Two-dimensional H in a harmonic well and in an electric field of 0.15, odd in x: finding a lower bound with a short, complete proof

An electron moves in the xz plane at distance r from a nucleus of charge 1 fixed at the origin. A harmonic trap centred on the origin has frequency 0.3 along z and 0 across. An electric field of 0.15 is parallel to z. E is the lowest level that is odd in x. In atomic units
  H = −∇²/2 + V, with V = −1/r + 3z/20 + 9z²/200.
A large variational calculation gives a computed E, which guides the searches but is not used in the proofs. The task is to prove a lower bound without a basis set, and to find an upper bound.

The configurations are |z| ≤ r. The lowest state is unique and has no nodes beyond those that its symmetry forces, so it is χ times a function of r and z, where χ = x. As ∇²χ = 0, ∇²(χf) = χΔf, where Δf = ∇²f + 2∇χ·∇f/χ. Then
  |∇r|² = 1, |∇z|² = 1, ∇r·∇z = z/r, Δr = 3/r, Δz = 0.

The local energy of φ = χ exp(−S) is
  W = Hφ/φ = V + ΔS/2 − |∇S|²/2.
For any state ψ of this form, integration by parts gives ⟨ψ|H − W|ψ⟩ = ∫|∇ψ − ψ∇φ/φ|²/2 ≥ 0, so E ≥ inf W (Barta's inequality). Here S must be finite inside the region. It may have cusps, but no kink across a line, which would add a delta function to W. To be checked by hand, the proof must be short, so allow at most 25 terms in the numerator of W minus a constant, as one fraction in r and z. Limits are for ε → 0⁺. Proved bounds are rounded outwards.

A beam search adds simple terms to S one at a time, within that limit, with constants sized from the variational calculation. At each step it keeps up to three forms of S, judged by their gap to the computed E and the length of the numerator, and in all it tries about 100. The steps below retrace the start of the winning form, and show in hindsight that all but the last fall short of the final bound. Each new term is compared with others that are picked afterwards, from those that do clearly worse, or from the best few of those that are too long for the search.

Start with S = αr + βz, for which
  W = (3α − 2)/(2r) − α²/2 − β²/2 − αβz/r + 3z/20 + 9z²/200.
A search over simple configurations finds a few that bound inf W from above.
  At r = ε, z = 0 (at the origin, at 90° to +z), εW tends to C₁ = 3α/2 − 1, which must not be negative.
  At r = 1/ε + 1, z = −1 (far away, at 90° to +z), W tends to W₁ = −α²/2 − β²/2 − 21/200.
So inf W ≤ W₁ + C₁/2 = −α²/2 − β²/2 + 3α/4 − 121/200 = −259/800 − (4α − 3)²/32 − β²/2. Whatever the coefficients, that is at most −0.32.

Some candidates for a term γf, with all the coefficients optimized (computed):
  f | terms in the numerator | best γ | inf W
  z²/(2 + r)² | 30 | no gain (meaning under about 1% of what is left to gain)
  z³/(5 + r) | 27 | no gain
  r²/(2 + r) | 17 | −0.18 | −0.306
  z² | 6 | 0.057 | −0.297
The winning form has f = z², for which Δf = 2, so that S = αr + βz + γz².
The winning form has one more term, ln(2 + r − z), which raises inf W to about −0.247 (computed). But no short proof is found beyond this step, so stop here.
This step's optimum has α ≈ 0.676, β ≈ 0.233 and γ ≈ 0.0572. To leave room to round the coefficients, aim for E ≥ −0.3.

Round the coefficients to fractions one at a time, optimizing the rest again. Repeat with larger denominators, and keep the shortest proof found. With S = 27r/40 + 9z/40 + 11z²/200,
  ∂S/∂r = 27/40
  ∂S/∂z = 9/40 + 11z/100
  ΔS = 81/(40r) + 11/100
Multiply W + 0.3 by D = 80000r, which is positive, one part at a time:
  D(V + 0.3) = −80000 + 24000r + 12000rz + 3600rz²
  DΔS/2 = 81000 + 4400r
  D|∇S|²/2 = 18225r + 270z(45 + 22z) + r(45 + 22z)²
    = 20250r + 12150z + 1980rz + 5940z² + 484rz²
  N = D(W + 0.3) = 1000 + 8150r − 12150z + 10020rz − 5940z² + 3116rz²
First put r = v + w and z = v, with v ≥ 0 and w ≥ 0. Then
  N = 1000 − 4000v + 8150w + 4080v² + 10020vw + 3116v³ + 3116v²w
Rounding each coefficient down gives N ≥ 1000Q, where
  Q = 1 − 4v + 8w + 4v² + 10vw + 3v³ + 3v²w = (1 − 2v)² + 8w + 10vw + 3v³ + 3v²w
For the remaining configurations put r = v + w and z = −v, with v ≥ 0 and w ≥ 0. Then
  N = 1000 + 20300v + 8150w − 15960v² − 10020vw + 3116v³ + 3116v²w = 4(10 + 59v)(5 − 2v)² + 475v(8 − 3v)²/2 + 120w(8 − 5v)² + 105w(2 − v)² + 50w + 69v³/2 + 11v²w
In the final forms, every term is a product of squares and of factors that are nonnegative in the allowed ranges, so W ≥ −0.3 everywhere, and E ≥ −0.3.

For an upper bound, try ψ = χP exp(−S), with S = αr and P a polynomial. With the parameters optimized (computed), a constant polynomial gives −0.1276. Add up to three more terms, one at a time, for as long as each closes at least 5% of the gap to the computed E and leaves the working short.
For the first of them, eight candidates are tried. The best, and a few of those that do clearly worse, would give:
  r³: −0.1314
  z: −0.2026
  rz: −0.1767
  r²: −0.1321
Keep z.
The other seven are tried for the next term, and are listed in the same way:
  r²: −0.2043
  r: −0.2080
  rz: −0.2076
Keep r.
The other six are tried for the next term, and are listed in the same way:
  rz²: −0.2094
  r³: −0.2086
  r²: −0.2085
Keep rz².

Take S = 7r/8 and P = 159 − 78z + 44r − rz². By the variational principle E ≤ ⟨WP² + |∇P|²/2⟩/⟨P²⟩, where ⟨X⟩ is the mean of X with weight |χ|² exp(−2S). Here
  W = V + ΔS/2 − |∇S|²/2 = 5/(16r) − 49/128 + 3z/20 + 9z²/200
  P² = 25281 + 13992r − 24804z + 1936r² − 6864rz + 6084z² − 318rz² − 88r²z² + 156rz³ + r²z⁴
  |∇P|²/2 = 4010 − 3432z/r + 156rz + 78z³/r − 132z² + 2r²z² + 5z⁴/2
Averaged over directions with weight |χ|², z → 0, z² → r²/4, z³ → 0, z⁴ → r⁴/8, z⁵ → 0 and z⁶ → 5r⁶/64. The radial integral has the weight r³, with r from 0 to ∞. Every integrand is then a polynomial times an exponential, and ∫rⁿ exp(−kr) = n!/kⁿ⁺¹.
With the exact means, ⟨P²⟩ ≈ 76352 and ⟨WP² + |∇P|²/2⟩ ≈ −15962, which proves E ≤ −0.2090.

Together, −0.3 ≤ E ≤ −0.2090, a window of 0.091.